Heat-bath dynamics of a lattice gas with excluded distances

Each site of an infinite chain is empty (0) or holds a particle (1). There may be no pair of particles at distance 3. A configuration's weight has a factor 2 for each particle and 1/2 for each pair of particles at distance 1. At rate 1 each site is redrawn given all the others. Bound the generator's gap Δ in equilibrium.

All bounds are rounded outwards (lower ones down, upper ones up). The percentage width comes from the printed bounds, as does the factor after “at least”, which is rounded down.

Minus the generator is H = Σhᵢ, with projectors hᵢ = 1 − (conditional average over site i). In each context, with a dot for that site, the odds of 0:1 are
1:2 in 000·000 000·010 010·000 010·010
1:1 in 000·100 000·110 001·000 011·000
2:1 in 001·100
Elsewhere its value is forced.
The moves connect all fillings of 4 or more sites, so only constants are invariant.

Path coupling gives Δ ≥ κ if a one-site difference between two copies always heals faster, by κ, than it spreads. It spreads to a neighbour at the difference of that neighbour's two flip rates. The worst contexts, one for each net rate:
context | healing rate | spreading rates at offsets −3,−2,−1,1,2,3 | net
000000·000101 | 1 | 2/3, 0, 1/6, 0, 0, 0 | 1/6
000000·000001 | 1 | 2/3, 0, 1/6, 1/6, 0, 0 | 0
000010·000100 | 1 | 1/2, 0, 1/6, 0, 0, 1/2 | −1/6
000000·000100 | 1 | 2/3, 0, 1/6, 0, 0, 1/2 | −1/3
000000·000000 | 1 | 2/3, 0, 1/6, 1/6, 0, 2/3 | −2/3
So it fails.

On 2 free sites (in parentheses) between fixed ones, the nonzero blocks of H are
000(00,01,10,11)000 (and 2 more with this spectrum): [[8,−4,−4,0], [−2,5,0,−3], [−2,0,5,−3], [0,−3,−3,6]]/6, eigenvalues 0, 5/6, 7/6, 2
000(00,10)001 (and 17 more with this spectrum): [[2,−2], [−1,1]]/3, eigenvalues 0, 1

On 3 free sites, the nonzero blocks of H are
000(000,001,010,011,100,101,110,111)000: [[12,−4,−4,0,−4,0,0,0], [−2,9,0,−3,0,−4,0,0], [−2,0,8,−3,0,0,−3,0], [0,−3,−3,9,0,0,0,−3], [−2,0,0,0,9,−4,−3,0], [0,−2,0,0,−2,6,0,−2], [0,0,−3,0,−3,0,9,−3], [0,0,0,−3,0,−4,−3,10]]/6, characteristic polynomial x(x − 1)(x − 2)(x − 3)(18x² − 36x + 17)(18x² − 72x + 71), eigenvalues 0, (6 − √2)/6, 1, (6 + √2)/6, (12 − √2)/6, …
000(000,010,100,110)001 (and 5 more with this spectrum): [[8,−4,−4,0], [−2,5,0,−3], [−2,0,5,−3], [0,−3,−3,6]]/6, eigenvalues 0, 5/6, 7/6, 2
000(000,001,100,101)010 (and 2 more with this spectrum): [[4,−2,−2,0], [−1,3,0,−2], [−1,0,3,−2], [0,−1,−1,2]]/3, eigenvalues 0, 1 (×2), 2
000(000,100)011 (and 26 more with this spectrum): [[2,−2], [−1,1]]/3, eigenvalues 0, 1

The transfer matrix on 000, 001, 010, 011, 100, 101, 110, 111 is [[1,2,0,0,0,0,0,0], [0,0,1,1,0,0,0,0], [0,0,0,0,1,2,0,0], [0,0,0,0,0,0,1,1], [1,0,0,0,0,0,0,0], [0,0,1,0,0,0,0,0], [0,0,0,0,1,0,0,0], [0,0,0,0,0,0,1,0]]. From x⁸ − x⁷ − 2x⁶ + 2x⁵ − 2x⁴ − 2x³ − 2x² + 4x + 4 = 0 its top eigenvalue is 1.897, with left vector (1, 1.055, 1.252, 0.5560, 0.8965, 1.321, 0.4478, 0.2932) and right (1, 0.4483, 0.6262, 0.2239, 0.5273, 0.3302, 0.2780, 0.1466). Unrounded, these give P(0000) = 0.152, P(0001) = 0.137, P(0010) = 0.101, P(0011) = 0.036, P(0100) = 0.101, P(0101) = 0.126, P(0110) = 0.024, P(0111) = 0.012, P(1000) = 0.137, P(1010) = 0.126, P(1100) = 0.036, P(1110) = 0.012.

Upper bounds. A test function Σₓe^(ikx)uₓ gives Δ ≤ f/S, its Dirichlet form over its variance, per site. Below, [w] is 1 where the string w occurs and 0 elsewhere. For u = [0] at k = π, f sums probability × rate × |change|² over one direction of each move that contributes: 0(1→0)0 0.227 × 1/3 × 1; 0(1→0)1 0.0360 × 1/2 × 1; 1(1→0)0 0.0360 × 1/2 × 1; 1(1→0)1 0.0124 × 2/3 × 1. S is the Fourier sum of the covariances at all distances, and both come from unrounded values. The best few distinct bounds from each length of string, with k the best multiple of π/2 or π/3 for each u:
u | mean | covariance at distance 0, 1, … | k | S | f | Δ ≤
[0] | 0.689 | 0.214, −0.0485, 0.0417 | π | 1.133 | 0.1199 | 0.106
[00] | 0.426 | 0.245, 0.108, −0.0289 | π/3 | 0.638 | 0.263 | 0.413
[01] | 0.263 | 0.194, −0.0691, 0.0570 | π | 1.15 | 0.156 | 0.136
[010] | 0.227 | 0.175, −0.0515, 0.0747 | π | 1.09 | 0.132 | 0.122
[101] | 0.126 | 0.110, −0.0159, 0.0542 | π | 0.532 | 0.139 | 0.262
[0101] | 0.126 | 0.110, −0.0159, 0.0542, −0.0159 | π | 0.532 | 0.139 | 0.262
Optimizing u on 4, 5, 6, 7, 9 sites (4, 6, 9, 18, 50 parameters, 0.06 s) gives Δ ≤ 0.103, 0.101, 0.101, 0.0937, 0.0936 at k = π.

Lower bounds. Let εₘ be the least nonzero level of m consecutive terms with the worst fixed boundary. Terms more than 3 apart commute, so their products are ≥ 0, and ‖h‖ ≤ 1. Squaring the block and adding its translates, as Knabe did, then gives Δ ≥ (mεₘ − 3²)/(m − 3), which no length below makes positive. More flexibly, a semidefinite program makes Σᵢⱼhᵢhⱼ/(m − |i − j|) − γΣhᵢ/m + Y⊗1 − 1⊗Y ≥ 0 on the block, where Y acts on the excited states of m − 1 terms, within each class of strings that they connect. Over all translates Y cancels and only distant products are missing, so H² ≥ γH and Δ ≥ γ.
m | largest matrix | εₘ ≥ | that boundary | unknowns in Y | γ | seconds
4 | 12 | 1/3 | 010…010 | 109 | fails (≈ −0.30) | 0.06
5 | 18 | 0.3153 | 000…000 | 341 | fails (≈ −0.29) | 0.1
6 | 27 | 0.2657 | 000…000 | 974 | fails (≈ −0.27) | 0.4
7 | 45 | 0.2441 | 000…000 | 2660 | 0.0442 | 5
8 | 75 | 0.2196 | 000…000 | 7198 | 0.0573 | 63
9 | 125 | 0.2083 | 000…000 | – | not run | 0.2

What mattered at m = 7. Each version of that inequality is limited by a worst block state (uncertified), whose products at distance 0, 1, … add up to about the best γ, in units of its energy. With Y = 0 it has 8, 16, 17, 18, 17, 16, 8% of its energy on successive terms (averaged over degenerate states), whereas Y forces equal shares.
version | % of its energy in the leading contexts | products by distance | γ
Y = 0 | 000·000: 21, 000·100: 15, 001·000: 15, 000·010: 11, the rest: 38 | 1.000, −0.211, 0.007, −0.981, 0.007, 0.0001, ≈0 | none
no products beyond distance 3 | 000·000: 14, 000·010: 14, 010·000: 14, 000·100: 13, the rest: 45 | 1.000, −0.109, 0.004, −1.097 | none
full | 000·000: 15, 000·010: 14, 010·000: 14, 000·100: 13, the rest: 44 | 1.0000, −0.1631, 0.0050, −0.8304, 0.0038, 0.0012, 0.0279 | 0.0442

So 0.0573 ≤ Δ ≤ 0.0936, a width of 39% of the upper bound. The level ε₉ exceeds Δ by a factor of at least 2.2.